An SU(N) antiferromagnet on a graph of six sites and ten bonds

Each site has one of N colours A, B, …, and Pᵢⱼ swaps two sites. Enclose the lowest eigenvalue E₀ of
  (a) H = 4P₁₂ + 3P₁₃ + P₂₃ + P₂₄ + P₂₅ + P₃₄ + P₃₅ + P₃₆ + 4P₄₆ + 4P₅₆, with N = 4
  (b) H = P₁₂ + P₁₃ + P₂₃ + P₂₄ + P₂₅ + P₃₄ + P₃₅ + P₃₆ + P₄₆ + P₅₆, with N = 3
  (c) H = 4P₁₂ + 2P₁₃ + 4P₂₃ + 2P₂₄ + 2P₂₅ + P₃₄ + P₃₅ + 4P₃₆ + 2P₄₆ + 2P₅₆, with N = 3

Bounds are rounded outwards (lower ones down, upper ones up). Percentages come from the rounded numbers as printed.

(a) Each swap is ±1, so E₀ ≥ −21. A group of sites is classified by Young diagrams of at most N rows, written by their row lengths. The sum of the swaps of a new site with the group equals the content of the new box, its column minus its row (Jucys and Murphy). Too few colours forbid the lowest contents. The swaps of two new sites with a group add up to their two contents minus their own swap, which must be 1 if their boxes share a row and −1 if they share a column. Split H into the left sides of
  (1/2)(P₁₂ + P₂₄ + P₂₅ + P₁₃ + P₃₄ + P₃₅) ≥ −2: adding 2 and 3 to {1, 4, 5} gives at least 1 − 3 − 1 from (1, 1, 1), −2 − 3 + 1 from (2, 1), −1 + 0 − 1 from (3)
  (1/2)(P₂₃ + P₂₄ + P₂₅ + P₃₆ + P₄₆ + P₅₆) ≥ −2: adding 2 and 6 to {3, 4, 5} gives at least 1 − 3 − 1 from (1, 1, 1), −2 − 3 + 1 from (2, 1), −1 + 0 − 1 from (3)
  (1/2)(P₁₃ + P₂₃ + P₃₄ + P₃₅ + P₃₆) ≥ −3/2: site 3's box has content at least 1 − N = −3
  (7/2)P₁₂ + 2P₁₃ + (7/2)P₄₆ + (7/2)P₅₆ ≥ −25/2
The shared terms add up: 7/2 + 1/2 = 4 for P₁₂, P₄₆, P₅₆; 2 + 1/2 + 1/2 = 3 for P₁₃; 1/2 + 1/2 = 1 for P₂₄, P₂₅, P₃₄, P₃₅, P₂₃, P₃₆. So E₀ ≥ −18.

For an upper bound, take the antisymmetric states of colours ABC on sites 1, 2 and 3; BCD on sites 4, 5 and 6. A swap is −1 within a group, and between groups its mean is the chance that the two colours agree. So ⟨H⟩ = 4·(−1) + 3·(−1) − 1 + 2/9 + 2/9 + 2/9 + 2/9 + 2/9 + 4·(−1) + 4·(−1) = −134/9 ≤ −14.8888.

Hence −18 ≤ E₀ ≤ −14.8888, a gap of 15% of the trial energy's depth below the spectrum's mean (at 21/4). Numerically (uncertified) E₀ ≈ −15.7857, so the lower bound has 71% of the slack.

(b) Each swap is ±1, so E₀ ≥ −10. Split H into the left sides of
  (1/3)(P₁₂ + P₁₃ + P₂₄ + P₃₄) ≥ −2/3: adding 1 and 4 to {2, 3} gives at least 1 − 2 − 1 from (1, 1), −1 + 0 − 1 from (2)
  (1/3)(P₁₂ + P₁₃ + P₂₅ + P₃₅) ≥ −2/3: adding 1 and 5 to {2, 3} gives at least 1 − 2 − 1 from (1, 1), −1 + 0 − 1 from (2)
  (2/3)(P₂₃ + P₂₄ + P₂₅ + P₃₆ + P₄₆ + P₅₆) ≥ −2: adding 2 and 6 to {3, 4, 5} gives at least 1 + 2 − 1 from (1, 1, 1), 0 − 2 − 1 from (2, 1), −1 + 0 − 1 from (3)
  (1/3)(P₃₄ + P₃₅ + P₄₆ + P₅₆) ≥ −2/3: adding 3 and 6 to {4, 5} gives at least 1 − 2 − 1 from (1, 1), −1 + 0 − 1 from (2)
  (1/3)(P₁₃ + P₂₃ + P₃₄ + P₃₅ + P₃₆) ≥ −2/3: site 3's box has content at least −2
  (1/3)P₁₂ ≥ −1/3
Here 1/3 + 1/3 + 1/3 = 1 for P₁₂, P₁₃, P₃₄, P₃₅; 1/3 + 2/3 = 1 for P₂₄, P₂₅; 2/3 + 1/3 = 1 for P₂₃, P₃₆, P₄₆, P₅₆. So E₀ ≥ −5.

For an upper bound, take the antisymmetric states of colours ABC on sites 1, 2 and 3; ABC on sites 4, 5 and 6. So ⟨H⟩ = −1 − 1 − 1 + 1/3 + 1/3 + 1/3 + 1/3 + 1/3 − 1 − 1 = −10/3 ≤ −3.3333.

Hence −5 ≤ E₀ ≤ −3.3333, a gap of 25% of the trial energy's depth below the spectrum's mean (at 10/3). Numerically E₀ ≈ −4.0000, so the lower bound has 60% of the slack.

(c) Each swap is ±1, so E₀ ≥ −24. Split H into the left sides of
  2(P₂₃ + P₂₄ + P₂₅ + P₃₆ + P₄₆ + P₅₆) ≥ −6: adding 2 and 6 to {3, 4, 5} gives at least 1 + 2 − 1 from (1, 1, 1), 0 − 2 − 1 from (2, 1), −1 + 0 − 1 from (3)
  P₁₃ + P₂₃ + P₃₆ ≥ −2: site 3's box has content at least −2
  P₁₃ + P₂₃ + P₃₄ + P₃₅ + P₃₆ ≥ −2: site 3's box has content at least −2
  4P₁₂ ≥ −4
Here 2 + 1 + 1 = 4 for P₂₃, P₃₆; 1 + 1 = 2 for P₁₃. So E₀ ≥ −14.

For an upper bound, take the antisymmetric states of colours ABC on sites 1, 2 and 3; ABC on sites 4, 5 and 6. So ⟨H⟩ = 4·(−1) + 2·(−1) + 4·(−1) + 2·(1/3) + 2·(1/3) + 1/3 + 1/3 + 4·(1/3) + 2·(−1) + 2·(−1) = −32/3 ≤ −10.6666.

Hence −14 ≤ E₀ ≤ −10.6666, a gap of 18% of the trial energy's depth below the spectrum's mean (at 8). Numerically E₀ ≈ −12.2915, so the lower bound has 51% of the slack.